Cutting a nine-site piece of the triangular lattice into fragments: lower bounds in the attractive Hubbard model

The sites, with one orbital each, lie on a triangular grid:

 1   2   3   4
   5   6   7
 8   9

The 15 nearest-neighbour bonds are 1–2–3–4, 5–6–7, 8–9, 1–5, 2–5, 2–6, 3–6, 3–7, 4–7, 5–8, 5–9 and 6–9. The Hamiltonian is H = −t Σ hᵢⱼ + Σ εᵢnᵢ + U Σ nᵢ↑nᵢ↓, where hᵢⱼ = Σσ (c†ᵢσ cⱼσ + h.c.) hops along a bond. Here t = 1 and U = −2, so energies are in units of t. The site energy εᵢ is −3 on site 5, and 0 elsewhere.

We bound E₀, the lowest energy of this finite lattice model with eight electrons, using interacting pieces of at most six sites.

Bounds are rounded outwards (lower ones down, upper ones up). Gaps and percentages come from the printed numbers.

From above, the best determinant found gives −21.442 and a Lanczos vector of spin 0 over 15,876 determinants gives E₀ ≤ −21.873, with a hopping energy of −11.2. For a lower bound, put xᵢ = nᵢ − 1 and qᵢ = xᵢ²/2. Since Σxᵢ = −1, the on-site terms equal −2Σqᵢ − 3x₅ − 2, and any multiple μ(Σxᵢ + 1) can be subtracted. If H is cut into pieces, E₀ is at least the sum of their lowest eigenvalues, each taken over all electron numbers N and spins S (Anderson's bound).

Start with the stars (a site and its neighbours). A piece that lies inside a larger one is dropped. Each term is shared equally among those of the four pieces that contain it. Here μ = 0, which leaves a constant of −2.

piece | how many | N, S | energy ≥
−(1/2)(h₁₂ + h₁₅) − (1/3)(h₂₃ + h₂₅ + h₃₆ + h₅₆) − (1/4)h₂₆ − q₁ − (1/2)(q₂ + q₆) − (2/3)(q₃ + q₅) − x₅ | 1 | 6, 0 | −4.110
−(1/2)(h₁₂ + h₁₅ + h₅₉ + h₆₉) − (1/3)(h₂₅ + h₅₆) − (1/4)h₂₆ − (h₅₈ + h₈₉) − (q₁ + q₉) − (1/2)(q₂ + q₆) − (2/3)q₅ − 2q₈ − x₅ | 1 | 6, 0 | −6.802
−(1/3)(h₂₃ + h₃₆) − (1/4)h₂₆ − (h₃₄ + h₄₇) − (1/2)(h₃₇ + h₆₇) − (1/2)(q₂ + q₆) − (2/3)q₃ − 2q₄ − q₇ | 1 | 4, 0 | −5.507
−(1/3)(h₂₃ + h₂₅ + h₃₆ + h₅₆) − (1/4)h₂₆ − (1/2)(h₃₇ + h₅₉ + h₆₇ + h₆₉) − (1/2)(q₂ + q₆) − (2/3)(q₃ + q₅) − (q₇ + q₉) − x₅ | 1 | 6, 0 | −5.297

So E₀ ≥ −2 − 4.110 − 6.802 − 5.507 − 5.297 = −23.716. The pieces' ground states disagree: ⟨h₂₆⟩ is −0.07 in {2, 3, 5, 6, 7, 9} but 1.55 in {2, 3, 4, 6, 7} (the trial state has 0.97), and ⟨q₅⟩ is 0.319 in {1, 2, 5, 6, 8, 9} but 0.463 in {1, 2, 3, 5, 6} (the trial state has 0.425). Moving a little of a term to the piece where it contributes the higher energy raises the sum.

The next table tunes the shares, then adds a free-electron piece that spans the whole graph (its minimum is −Σ|one-electron levels|), and then lets overlapping pieces trade terms Sᵢ·Sⱼ, xᵢxⱼ and longer hops that cancel in the sum. Each entry has its own tuned μ.

pieces | how many | sites in each | equal | tuned | free piece | trades | gap/hopping energy | seconds
bonds | 15 | 2 | −36.497 | −35.109 | −24.311 | −24.311 | 22% | 1.6
stars | 4 | 5–6 | −23.670 | −22.250 | −22.250 | −22.150 | 2.5% | 8.2
connected triples | 27 | 3 | −29.407 | −26.012 | −23.461 | −23.236 | 12% | 6.6
triangles | 7 | 3 | −27.068 | −26.515 | −23.516 | −23.507 | 15% | 1.1
connected sets of four | 44 | 4 | −28.319 | −22.950 | −22.789 | −22.563 | 6.2% | 47
fused triangles (joined in pairs where they share a bond) | 6 | 4 | −24.706 | −23.043 | −22.829 | −22.722 | 7.6% | 1.7

For the stars, the three steps remove 79%, 0% and 6% of the equal shares' gap.

Here is a whole certificate on the stars, with the shares from the column “tuned” rounded. Here μ = 0, which leaves a constant of −2. A piece's slack is its mean in the trial state less its bound.

piece | copies | N, S | energy ≥ | slack
−0.21h₁₂ − 0.1(h₁₅ + h₂₅) − 0.08h₂₃ − 0.11h₂₆ − 0.02h₃₆ − 0.05h₅₆ − 0.26q₁ − 0.64q₂ + 0.02q₃ − 0.15q₅ + 0.02x₁ − 0.03x₂ − 0.02(x₃ + x₆) − 0.13x₅ | 1 | 6, 0 | −1.013 | 0.061
−0.79h₁₂ − 0.9h₁₅ − 0.89h₂₅ − 0.41h₂₆ − 0.94h₅₆ − (h₅₈ + h₅₉ + h₈₉) − 0.62h₆₉ − 1.74q₁ − 1.24q₂ − 1.85q₅ + 0.2q₆ − 2q₈ − 2.03q₉ − 0.02x₁ − 0.11x₂ − 2.87x₅ + 0.03x₆ − 0.08x₉ | 1 | 6, 0 | −10.202 | 0.121
−0.73h₂₃ − 0.09h₂₆ − (h₃₄ + h₄₇) − 0.61h₃₆ − 0.85h₃₇ − 0.74h₆₇ + 0.1q₂ − 1.8q₃ − 2(q₄ + q₇) + 0.18x₂ + 0.06x₃ − 0.05x₆ − 0.02x₇ | 1 | 5, 1/2 | −6.567 | 0.108
−0.19h₂₃ − 0.01(h₂₅ + h₅₆) − 0.39h₂₆ − 0.37h₃₆ − 0.15h₃₇ − 0.26h₆₇ − 0.38h₆₉ − 0.22(q₂ + q₃) − 2.2q₆ + 0.03q₉ − 0.04(x₂ + x₃) + 0.04x₆ + 0.02x₇ + 0.08x₉ | 1 | 6, 0 | −2.491 | 0.110

So E₀ ≥ −2 − 1.013 − 10.202 − 6.567 − 2.491 = −22.273. The slacks add up to 0.400, which is this certificate's gap, and 30% of that lies in the piece on {1, 2, 5, 6, 8, 9}. The best entry in the table of all the cuts gives −22.150 ≤ E₀ ≤ −21.873.